Borromean windows of AABC and its parts, in exponential wells

Particles move in the three-dimensional continuum at zero total momentum, with H = Σkᵢpᵢ² + gΣxᵢⱼ v(rᵢⱼ), p = −i∇ and v(r) = −exp(−r). Here k = ħ²/2m is 1 for A, 1/5 for B and 1 for C, and x is 0 for AA, 1 for AB, 1.7 for AC and 0.8 for BC. Like particles are bosons. For AAB, AAC, ABC and AABC, numbered as written, bound the critical g above which H has negative spectrum. Which can be bound while none of their parts is?

Bounds are rounded outwards (lower ones down, upper ones up), which can only narrow a proved window. The table's ratios come from the printed bounds, and are also rounded outwards.

Counting nodes at zero energy shows that p² + gv first binds at g₀ ∈ [1.4457, 1.4458]. So a pair binds at g₀(kᵢ + kⱼ)/x, which is in [1.734, 1.735] for AB, [1.700, 1.701] for AC and [2.168, 2.169] for BC.
If the kinetic energy T is at least Σaᵢⱼpᵢⱼ², with each pᵢⱼ conjugate to rᵢⱼ, then H ≥ 0 for g ≤ g₀ min(a/x). The naive shares (kᵢ + kⱼ)/(number of bodies − 1) drop each pair's overall motion, and Hall and Post's (kᵢ + kⱼ)(mᵢ + mⱼ)/Σm do not. Better still, take a simplex with squared edges Dᵢⱼ, put (Dⱼₗ − Dᵢₗ)/2Dᵢⱼ of each spectator's pₗ into pᵢⱼ, match T whenever pᵢ = −pⱼ and the rest vanish, and tune D until a is nearly proportional to x. Shares and their equations are exact rationals, used unrounded, and decimals of a/x are rounded down. In the other direction, a trial state has negative energy above g = ⟨T⟩/⟨−Σxv⟩.

AAB. For AB, the naive a/x = 3/5 gives 0.867, and Hall and Post's 36/35 gives 1.487. Edges D₁₂ = 64 and D₁₃ = 35 give p₁₂ = (p₁ − p₂)/2 and p₁₃ = (p₁ − p₃)/2 − (29/70)p₂. Matching needs
a₁₂ + (2048/1225) a₁₃ = 2
(1/4) a₁₂ + (1234/1225) a₁₃ = 6/5
so T = (26/1805) p₁₂² + (1715/1444) (p₁₃² + p₂₃²). Now a/x ≥ 1.187, and nothing binds up to 1.716. A Gaussian with ⟨r²⟩ ≈ (27.6, 15.1) has ⟨T⟩ ≤ 0.3560 and ⟨Σxv⟩ ≤ −0.1366, so its energy is negative from g = 2.607.

AAC. For AC, the naive a/x = 10/17 gives 0.850, and Hall and Post's 0.7843 gives 1.133. Edges D₁₂ = 38 and D₁₃ = 26 give p₁₂ = (p₁ − p₂)/2 and p₁₃ = (p₁ − p₃)/2 − (3/13)p₂. Matching needs
a₁₂ + (361/338) a₁₃ = 2
(1/4) a₁₂ + (725/676) a₁₃ = 2
so T = (4/363) p₁₂² + (676/363) (p₁₃² + p₂₃²). Now a/x ≥ 1.095, and nothing binds up to 1.583. A Gaussian with ⟨r²⟩ ≈ (22.1, 15.1) has ⟨T⟩ ≤ 0.5574 and ⟨Σxv⟩ ≤ −0.2323, so its energy is negative from g = 2.400.

ABC. For AB, AC and BC, the naive a/x = (3/5, 10/17, 3/4) gives 0.850, and Hall and Post's (36/35, 0.3361, 9/7) gives only 0.485. Edges D₁₂ = 35, D₁₃ = 47 and D₂₃ = 39 give p₁₂ = (p₁ − p₂)/2 − (4/35)p₃, p₁₃ = (p₁ − p₃)/2 + (2/47)p₂ and p₂₃ = (p₂ − p₃)/2 + (2/13)p₁. Matching needs
a₁₂ + 0.2093 a₁₃ + 0.1198 a₂₃ ≈ 1.2
0.3773 a₁₂ + a₁₃ + 0.4275 a₂₃ ≈ 2
0.1488 a₁₂ + 0.2944 a₁₃ + a₂₃ ≈ 1.2
so T ≈ 0.8266 p₁₂² + 1.404 p₁₃² + 0.6636 p₂₃². Now a/x ≥ (0.8266, 0.8261, 0.8295), and nothing binds up to 1.194. A Gaussian with ⟨r²⟩ ≈ (13.2, 17.1, 14.4) has ⟨T⟩ ≤ 0.4293 and ⟨Σxv⟩ ≤ −0.2370, so its energy is negative from g = 1.812.

AABC. For AB, AC and BC, the naive a/x = (2/5, 0.3921, 1/2) gives 0.566, and Hall and Post's (9/10, 5/17, 9/8) gives only 0.425. Edges D₁₂ = 133, D₁₃ = 81, D₁₄ = 103 and D₃₄ = 70 give p₁₂ = (p₁ − p₂)/2, p₁₃ = (p₁ − p₃)/2 − (26/81)p₂ − (11/54)p₄, p₁₄ = (p₁ − p₄)/2 − (15/103)p₂ − (11/206)p₃ and p₃₄ = (p₃ − p₄)/2 + (11/70)(p₁ + p₂). Matching needs
a₁₂ + 1.3480 a₁₃ + 0.8337 a₁₄ ≈ 2
(1/4) a₁₂ + 1.0320 a₁₃ + 0.3148 a₁₄ + 0.1176 a₃₄ ≈ 1.2
(1/4) a₁₂ + 0.5090 a₁₃ + 1.1256 a₁₄ + 0.4318 a₃₄ ≈ 2
0.1756 a₁₃ + 0.3989 a₁₄ + a₃₄ ≈ 1.2
so T ≈ 0.007032 p₁₂² + 0.7208 (p₁₃² + p₂₃²) + 1.225 (p₁₄² + p₂₄²) + 0.5848 p₃₄². Now a/x ≥ (0.7208, 0.7205, 0.7309), and nothing binds up to 1.041. A Gaussian with ⟨r²⟩ ≈ (22.4, 13.8, 17.3, 12.1) has ⟨T⟩ ≤ 0.6626 and ⟨Σxv⟩ ≤ −0.4181, so its energy is negative from g = 1.585.

Sums of correlated Gaussians (their number and time in brackets) give upper bounds. A cluster also has negative spectrum once any part of it does, which gives the better upper bound 1.735 for AAB (from AB). The last column is the critical g relative to the g at which one of the cluster's pairs first binds, so it is at most 1.
cluster | critical g ≥ | ≤, small basis | ≤, large basis | ratio
AAB | 1.716 | 1.743 (8, 0.4 s) | 1.737 (32, 1.5 s) | [0.989, 1.000]
AAC | 1.583 | 1.713 (8, 0.2 s) | 1.690 (32, 1.4 s) | [0.930, 0.995]
ABC | 1.194 | 1.460 (8, 0.2 s) | 1.435 (32, 0.8 s) | [0.701, 0.845]
AABC | 1.041 | 1.312 (10, 0.3 s) | 1.299 (48, 6.8 s) | [0.611, 0.765]
For AAB no window below the pair's 1.734 is proved. AAC is bound with no bound part for 1.690 < g ≤ 1.700. ABC is bound with no bound part for 1.435 < g ≤ 1.700. AABC has negative spectrum before any pair does, but ABC is only excluded up to 1.194, so which of them binds first is undecided.